Three electrons in a lattice of three wells, in one dimension

Three electrons (ħ = m = 1) move in the continuum between hard walls at x = ±3, in the potential v(x) = −cos(πx). They have the softened Coulomb repulsion w(r) = 1/√(r² + 1). E is the lowest doublet, and E′ the lowest quartet.

Bounds, including those on w, one-electron levels and Onsager's cost, are rounded outwards (lower ones down, upper ones up). Gaps and the percentage recovered come from the printed numbers.

The lowest one-electron levels are:
orbital | free wavenumber | energy to first order in v | certified at least
1 | (1/6)π | 0.137 + 0 | 0.025
2 | (1/3)π | 0.548 + 0 | 0.379
3 | (1/2)π | 1.234 − 0.500 | 0.709
4 | (2/3)π | 2.193 + 0 | 2.310
5 | (5/6)π | 3.427 + 0 | 3.480
Dropping w gives E ≥ 2 × 0.025 + 0.379 = 0.429, and w ≥ w(6) ≥ 0.164 for each of three pairs raises that to 0.921.

Onsager: w is positive definite, so the three electrons with countercharges 1, 0.9 and 1 at −1.75, 0 and 1.75 have energy ≥ 0, self-terms included. In place of their repulsion, v gains w(|x + 1.75|) + 0.9w(|x|) + w(|x − 1.75|), at a cost of ½(3 + 1² + 0.9² + 1²)w(0) + 1.8w(1.75) + w(3.5) ≤ 4.073. The new levels give E ≥ 2 × 1.797 + 2.025 − 4.073 = 1.546, recovering 73% of w's effect (about 1.52).

A preliminary trial state gives E ≤ 1.96. Bazley's inequality w ≥ P[P(w + c)⁻¹P]⁻¹P − c holds for any projection P and shift c > 0. If P keeps the orbital products with energy under the cutoff 1.96 + 3c, all others stay at or above 1.96, and a finite matrix gives the bound. Projected singly, the pairs in the orbitals (1,1,2), even or odd under exchange, would trade means for harmonic means:
pair | number | ⟨w⟩ | 1/⟨1/(w + 0.1)⟩ − 0.1
(1,1) even | 1 | 0.678 | 0.599
(1,2) odd | 1.5 | 0.543 − 0.128 ≈ 0.415 | 0.378
(1,2) even | 0.5 | 0.543 + 0.128 ≈ 0.671 | 0.608
First order is about 0.429 + 0.678 + 1.5 × 0.415 + 0.5 × 0.671 ≈ 2.065. The cutoff 2.26 keeps eight doublets and gives 1.932. The best trial state's main configurations in the first eight orbitals have these uncertified weights.
orbitals | energy | in that matrix's lowest state | in the best trial state
(1,1,2) | 2 × 0.025 + 0.379 = 0.429 | 0.8853 | 0.8801
(1,2,3) | 0.025 + 0.379 + 0.709 = 1.113 | 0.1064 | 0.1098
(2,3,3) | 0.379 + 2 × 0.709 = 1.797 | 0.0083 | 0.0064
(1,1,4) | 2 × 0.025 + 2.310 = 2.360 | left out | 0.0029
(1,2,5) | 0.025 + 0.379 + 3.480 = 3.884 | left out | 0.0003
all others | – | under 0.0005 | 0.0005

Rayleigh–Ritz gives upper bounds, and gaps are relative to w's effect, 1.52.
c | cutoff | states | lower | upper | gap | time
0.1 | 2.26 | 8 | 1.932 | 1.963 | 2.0% | 40 ms
0.7 | 4.06 | 20 | 1.9510 | 1.9545 | 0.23% | 50 ms
2 | 7.96 | 61 | 1.95300 | 1.95322 | 0.014% | 60 ms
5 | 16.96 | 195 | 1.9531561 | 1.9531618 | 0.00038% | 90 ms
At the fixed cutoff 7.96, c = 0.1 gives 1.95246, c = 1 gives 1.95287, c = 2 gives 1.95300 and c = 2.2 gives only the omitted states' 7.96 − 3 × 2.2 = 1.36. Altogether 1.9531561 ≤ E ≤ 1.9531618.

The same method encloses the other state.
state | bound without w | main orbitals and weight | lower | upper | minus E
lowest quartet | 1.113 | (1,2,3), 99% | 2.3813569 | 2.3813580 | [0.4281951, 0.4282019]

Other repulsions give:
w | E | E′ − E
0.1/√(r² + 1) | [0.59316, 0.59317] | [0.64948, 0.64950]
0.25/√(r² + 1) | [0.83189, 0.83190] | [0.60212, 0.60214]
0.5/√(r² + 1) | [1.21796, 1.21797] | [0.53353, 0.53355]
1.5/√(r² + 1) | [2.65267, 2.65268] | [0.35237, 0.35239]